Is there a gap in a qutrit chain with the moves 01 ↔ 10 and 02 ↔ 20?

Each site of an infinite chain has the states |0⟩, |1⟩, |2⟩, and H = Σhᵢ, where hᵢ acts on 2 consecutive sites as P₁ + P₂ + P₃, with orthogonal projectors on
P₁: |01⟩ − |10⟩
P₂: |02⟩ − |20⟩
P₃: |12⟩
Bound Δ, the infimum of the positive spectrum over all finite defects and domain walls between zero-energy states.

Lower bounds on the levels εₘ are rounded down.

The moves conserve the counts N(1) and N(2). Up to period 3, the repeating patterns on which no term acts are 0, 1 and 2.

On 3 sites, h₁+h₂ splits the strings on which it acts into connected classes:
001 010 100 (and 4 more with this spectrum): [[1,−1,0], [−1,2,−1], [0,−1,1]]/2, eigenvalues 0, 1/2, 3/2
012 102 120: [[3,−1,0], [−1,2,−1], [0,−1,3]]/2, eigenvalues 1/2, 3/2, 2
112 (and 3 more with this spectrum): 1

Lower bounds. Let εₘ be the least nonzero level of m consecutive terms with open ends. Terms more than 1 apart commute, so their products are ≥ 0, and ‖h‖ ≤ 1. Squaring the block and adding its translates, as Knabe did, then gives Δ ≥ (mεₘ − 1)/(m − 1), which no length below makes positive. A semidefinite program also looks for a γ for which H² − γH splits into positive m-term pieces and positive distant products, so Δ ≥ γ.
m | largest matrix | εₘ ≥ | in the class of | unknowns in the program | γ | seconds
2 | 3 | 1/2 | 001 | 3 | none | 0.02
3 | 6 | 0.2928 | 0001 | 25 | none | 0.04
4 | 10 | 0.1909 | 00001 | 153 | none | 0.08
5 | 20 | 0.1339 | 000001 | – | not run | 0.04
6 | 35 | 0.0990 | 0000001 | – | not run | 0.1
7 | 70 | 0.0761 | 00000001 | – | not run | 0.2

Upper bounds. H maps a finite defect in such patterns only to other shapes and positions of it, and any positive level among these is at least Δ (z is the Bloch phase per step, tried at ±1). A search of hundreds of defects for low levels gave these examples:
- …111 222… cannot move. On it H = 1.
- …000 1 000… only hops, in steps of 1. On it 2H = 2 − z − z⁻¹. Its rank is 0 at z = 1 but 1 at z = −1. So a band rises continuously from zero, as about 0.50 times the squared change in wave number.

Hence Δ = 0, and no block of any length could give a positive bound.